O(3) quantum rotors on the dimerized chain

Each site of the infinite dimerized chain (odd and even bonds alternate) has a unit vector n with 3 components, whose squared angular momentum L² has levels l(l + 1). A site has 1 odd bond and 1 even bond.
H = ½ Σ L_i² − (2/3) Σ_odd n_i·n_j − (4/3) Σ_even n_i·n_j.
Bound the ground-state energy per site, e.

Bounds are rounded outwards (lower ones down, upper ones up). Gaps come from the printed bounds.

Write the coupling as −n·γn, where the matrix γ has 1/3 on odd bonds and 2/3 on even bonds. Then −1 ≤ γ ≤ 1, and dropping L² gives e ≥ −1. Next give each bond the share |γ_ij| of its ends' kinetic energy. Its ground state is rotation invariant, and there it is |γ_ij| times the pendulum L² − 2 cos θ, with cos θ = n_i·n_j, which is tridiagonal on the zonal harmonics C_l, since cos θ C_l = ((l + 1)C_(l+1) + l C_(l−1))/(2l + 1). Its off-diagonal entries are negative, so putting any positive numbers in place of the C_l bounds it by the least ratio of a row's value to its C_l. Successive ratios C_l/C_(l−1) = 0.279, 0.124, 0.0751, 1, 1, … give at least −0.558. The shares add up to ½ per site, so e ≥ −0.279.

Completing a square gives L_i² ≥ div F_i − F_i² for any tangent field F_i. For a matrix B = b(γ), let F_i be the part of (Bn)_i tangent to the sphere, and s = n_i·(Bn)_i. Then L_i² ≥ 2(B_ii − s) + s² − (Bn)_i², and s² − 2s ≥ −1. What is left of H is a quadratic form in unit vectors, which its extreme eigenvalue bounds, so
e ≥ tr b − 1/2 − ½ max(b² + 2γ),
with the trace taken per site and the maximum over −1 ≤ γ ≤ 1. Closed walks, with steps u = 1/3 and v = 2/3, give tr γ² = u² + v² = 5/9, tr γ⁴ = u⁴ + 4u²v² + v⁴ = 11/27 and tr γ⁶ = u⁶ + 9u⁴v² + 9u²v⁴ + v⁶ = 245/729, while tr γ = tr γ³ = tr γ⁵ = 0.
b = 1.381 − 0.724γ has tr b = 1.381 and b² + 2γ = 1.907161 + 0.000312γ + 0.524176γ² ≤ 2.4317, so e ≥ −0.335.
b = 1.487 − 0.752γ − 0.19γ² has tr b ≈ 1.38144 and b² + 2γ = 2.211169 − 0.236448γ + 0.000444γ² + 0.28576γ³ + 0.0361γ⁴ ≤ 2.2972, so e ≥ −0.268.
b = 1.497 − 0.668γ − 0.222γ² − 0.116γ³ has tr b ≈ 1.37367 and b² + 2γ = 2.241009 + 0.000008γ − 0.218444γ² − 0.050712γ³ + 0.20426γ⁴ + 0.051504γ⁵ + 0.013456γ⁶ ≤ 2.2411, so e ≥ −0.247.
The spherical model's b = √(2.135 − 2γ) has tr b ≥ 1.3385 by Gauss quadrature, so e ≥ −0.229.

From above, independent rotors with |ψ|² = exp(κ cos θ) have ⟨cos θ⟩ = m(κ) = coth κ − 1/κ and energy ¼κm − m². At κ = 1.5, m = 0.4381 and e ≤ −0.027. Let h = 2γn. The Jastrow state |ψ|² = exp(½β Σ n·h) has, by parts, the energy (¼β − ½)⟨n·h⟩. Take β = 0.92. Its bonds are independent, so ⟨n·h⟩ = (2/3)m(46/75) + (4/3)m(92/75) ≥ 0.6303, and e ≤ −0.170.

The table collects the lower bounds, by the degree of b. Gaps to −0.170 are relative to the best trial state's |e|, 0.170.
method | e ≥ | gap | seconds
single bonds | −0.279 | 64% | –
degree 1 | −0.335 | 97% | 0.007
degree 2 | −0.268 | 58% | 0.008
degree 3 | −0.247 | 45% | 0.008
degree 5 | −0.233 | 37% | 0.02
degree 8 | −0.230 | 35% | 0.05
square root | −0.229 | 35% | 0.2
So −0.229 ≤ e ≤ −0.170. Second-order perturbation theory gives −(1/2 × 4/9 + 1/2 × 16/9)/6 ≈ −0.185, which isn't excluded. Spin waves give −1 + 1.259 ≈ 0.26, above a trial state.

With the coupling scaled, and the better lower bound's gap relative to the size of the upper bound:
factor | e ≥ (bonds) | e ≥ (square root) | e ≤ | state | gap
1/8 | −0.00521 | −0.00432 | −0.00288 | Jastrow | 50%
1/4 | −0.0206 | −0.0171 | −0.0115 | Jastrow | 49%
1/2 | −0.0791 | −0.0649 | −0.0451 | Jastrow | 44%
2 | −0.855 | −0.718 | −0.580 | Jastrow | 24%
4 | −2.262 | −1.982 | −1.723 | Jastrow | 15%
16 | −12.27 | −11.47 | −10.84 | Jastrow | 5.8%